Weighted clusters for the spin-1/2 ring-exchange model on a six-coordinated hexagonal net, J = (1, 1, 1), K = 0.3

Spins 1/2 sit on an infinite six-coordinated hexagonal net. Its 3D cell has six sites (A1 to A6), and A3(0,1,0) is A3 shifted by (0,1,0) cells. Each cell's 18 bonds form three symmetry classes:
class 1, J₁ = 1: A1–A4, A1–A5, A2–A3(0,1,0), A2–A6(−1,0,0), A3–A6(−1,−1,0), A4–A5 (making triangles)
class 2, J₂ = 1: A1–A2, A1–A2(0,0,−1), A3–A4, A3–A4(0,0,1), A5–A6, A5–A6(0,0,−1) (making chains)
class 3, J₃ = 1: A1–A3, A1–A6(−1,0,−1), A2–A4(0,1,1), A2–A5, A3–A5(−1,−1,1), A4–A6 (making chains)
H = Σ J Sᵢ·Sⱼ + K Σ R counts each bond once, with K = 0.3 and ħ = 1. Each cell has a term R on the rings A1–A2(0,0,−1)–A3(0,1,−1)–A6(−1,0,−1), A1–A2–A5–A4, A1–A3–A4–A5, A1–A4–A6–A5, A2–A3(0,1,0)–A5(−1,0,1)–A6(−1,0,0) and A2–A4(0,1,1)–A3(0,1,0)–A6(−1,0,0). It is the cyclic permutation of the four spins plus its inverse. Bound the ground-state energy per site, e.

Bounds are rounded outwards (lower ones down, upper ones up). Gaps and percentages come from the printed numbers.

Let c₁, c₂, c₃ be the means of ⟨S·S⟩ over each class and r that of ⟨R⟩ over the rings. Then e = c₁ + c₂ + c₃ + 0.3 r. One bond has S·S = −3/4, 1/4 at total spin 0, 1, with levels −0.75, 0.25. R lies between −2 and 2. Term by term, e ≥ −3 × 0.75 − 0.6 = −2.8500.

Any state bounds e from above. These repeat a unit along the given cell vectors, perhaps with commuting or disjoint gates on top, so that interval arithmetic can evaluate them on the infinite lattice.
optimized unit | repeated by | e ≤
24 unentangled spins | (2,0,0) (1,2,0) (0,0,1) | −0.3889
one 13-site and one 11-site cluster | (1,2,−1) (1,0,0) (0,0,2) | −0.5805
one 14-site and one 10-site cluster joined by five 4-site and one 3-site gate | (1,2,−1) (1,0,1) (1,0,−1) | −0.6266

For Anderson's cluster bound, spread one cell's total couplings, 6 for c₁, 6 for c₂, 6 for c₃ and 1.8 for r, over the matching terms in a cluster, to make an operator W. Averaged over its symmetry copies, ⟨W⟩ = 6e in the ground state, so e ≥ λ/6 for its lowest eigenvalue λ. The weights can be tuned, and other terms added with weights that cancel over equivalent places, since neither changes that average. These are six of 47 clusters tried with tuned weights, each the best trade-off of bound and simplicity in its size range, except IV, picked as a weaker contrast:
I, A1 with five of its six neighbours: A1, A5, A4, A3, A2(0,0,−1), A6(−1,0,−1)
II, A1 with its six neighbours and one further site: A1, A5, A4, A2, A3, A2(0,0,−1), A6(−1,0,−1), A3(0,1,−1)
III, a class-3 bond with its nine neighbours: A1, A3, A4, A5, A2, A4(0,0,1), A2(0,−1,0), A6(−1,−1,0), A5(−1,−1,1), A2(0,0,−1), A6(−1,0,−1)
IV, a class-1 triangle with six of its nine neighbours and three further sites: A1, A4, A5, A2, A3, A6, A2(0,0,−1), A3(0,0,−1), A6(0,0,−1), A1(0,0,−1), A4(0,0,−1), A5(0,0,−1)
V, a class-2 bond with its nine neighbours and two further sites: A1, A2, A5, A6(−1,0,0), A1(0,0,1), A3(0,1,0), A4, A3, A2(0,0,−1), A6(−1,0,−1), A4(0,1,1), A4(0,1,0), A3(0,1,−1)
VI, a triangle with nine of its eleven neighbours and two further sites: A1, A2, A5, A4, A6, A1(0,0,1), A6(−1,0,0), A3, A3(0,1,0), A2(0,0,−1), A6(−1,0,−1), A4(0,1,1), A4(0,1,0), A3(0,1,−1)

The table has certified lower bounds on e, with the number of free weights in brackets. The gap is from a row's best bound to the best trial state's energy, relative to 0.7016, that state's depth below the infinite-temperature energy 0.075.
cluster | sites | bonds by class | equal weights | tuned weights | added pair terms | added four-site terms | gap | seconds
I | 6 | 4+2+2 | −1.2473 | −1.1367 (5) | none free | none free | 73% | <0.1
II | 8 | 6+3+3 | −1.1456 | −0.8946 (11) | −0.8935 (13) | −0.8908 (19) | 38% | 0.2
III | 11 | 7+5+5 | −1.0997 | −0.8886 (17) | −0.8813 (30) | not run | 36% | 2
IV | 12 | 6+9+6 | −1.1424 | −1.1307 (5) | −1.1297 (8) | −1.1267 (23) | 71% | 1
V | 13 | 9+7+6 | −1.0679 | −0.8649 (24) | −0.8596 (59) | not run | 33% | 16
VI | 14 | 9+8+7 | −1.0284 | −0.8629 (27) | −0.8551 (67) | not run | 33% | 17
On VI, tuned weights close 41% of the gap from −1.0284 and added pair terms 1.9%. The 11 sites of III beat the 12 of IV by 0.2454.

Number the sites of II from 1 to 8. Each row's terms share its weight evenly.
for | terms | equal weight | mean in a ground state of that W | tuned weight
c₁ | 1–2 | 1 | 0.135 | 2.17
c₁ | 1–3 | 1 | 0.135 | 2.17
c₁ | 2–3 | 1 | −0.099 | 0.46
c₁ | 6–7 | 1 | 0.250 | 1.02
c₁ | 6–8 | 1 | −0.215 | 0.09
c₁ | 7–8 | 1 | −0.215 | 0.09
c₂ | 1–4 | 2 | −0.233 | 2.71
c₂ | 1–6 | 2 | −0.280 | 2.96
c₂ | 3–5 | 2 | −0.619 | 0.33
c₃ | 1–5 | 2 | −0.233 | 2.71
c₃ | 1–7 | 2 | −0.280 | 2.96
c₃ | 2–4 | 2 | −0.619 | 0.33
r | 1–4–2–3 | 0.6 | −1.169 | 0.51
r | 1–5–3–2 | 0.6 | −1.169 | 0.5
r | 1–6–8–7 | 0.6 | −1.552 | 0.79
Equal weights let c₁ be −0.215 on 7–8 but 0.250 on the equivalent 6–7. Tuning gives these two terms the weights 0.090 and 1.0, and both means become −0.082 in a mixture of the tuned W's lowest states. For total Sᶻ = 1, 2, 3, 4, W's lowest levels are −5.3686, −5.3686, −5.3686, 8.1000, and no other sector goes below the least of them. With these rounded weights, interval Cholesky factorization proves W ≥ −5.3687, so e ≥ −0.8948. The table's −0.8946 comes from a separate certificate, with the weights tuned to seven decimals.

That optimum still tells apart operators that the lattice makes equivalent. Added terms equalize the set below.
added terms | mean beforehand | weight
S·S on 1–8 | 0.021 | −0.172
S·S on 2–5 | 0.074 | 0.086
S·S on 3–4 | 0.074 | 0.086
The 15 earlier weights are now 2.266, 2.266, 0.604, 0.933, −0.034, −0.035, 2.839, 2.795, 0.366, 2.838, 2.795, 0.367, 0.477, 0.476, 0.847. With this rounding, W ≥ −5.3612, so e ≥ −0.8936, a gain of 0.0012. The table's −0.8935 comes from a separate certificate, with the weights tuned to seven decimals.

The best lower bound is the table's entry for VI with added pair terms, whose certificate isn't printed. So −0.8551 ≤ e ≤ −0.6266, which is 0.2377 to 0.4662 below the unentangled state's −0.3889. Diagonalizing 18 sites with periods (1,1,−2) (1,0,0) (0,1,1) gives an uncertified −0.7685.
uncertified mean | optimum of cluster VI | best trial state | difference × coefficient in e
c₁ | −0.0480 | −0.0436 | 0.0044
c₂ | −0.2331 | −0.2342 | −0.0011
c₃ | −0.2595 | −0.1589 | 0.1006
r | −1.0478 | −0.6332 | 0.1244
The last column adds up to 0.2283, which differs from cluster VI's gap of 0.2285 owing to rounding.

Retuning cluster V, without added terms, at other values of K gives these bounds, beside its uncertified means:
K | e ≥ | c₁ | c₂ | c₃ | r
−0.3 | −0.8024 | −0.19 | −0.20 | −0.20 | 0.68
−0.1 | −0.6807 | −0.20 | −0.21 | −0.22 | 0.51
0.1 | −0.6797 | −0.03 | −0.26 | −0.32 | −0.73
0.5 | −1.0975 | −0.10 | −0.19 | −0.20 | −1.23
0.7 | −1.3530 | −0.13 | −0.15 | −0.15 | −1.32
1.1 | −1.8969 | −0.16 | −0.10 | −0.11 | −1.39
Used as a trial state at another K, the original ground state has energy e + (r)(K − 0.3), which can't be below that row's bound. Since e ≤ −0.6266, K = 1.1 gives r ≥ (−1.8969 + 0.6266)/0.8 ≥ −1.588 and K = −0.1 gives r ≤ (−0.6807 + 0.6266)/(−0.4) ≤ 0.136.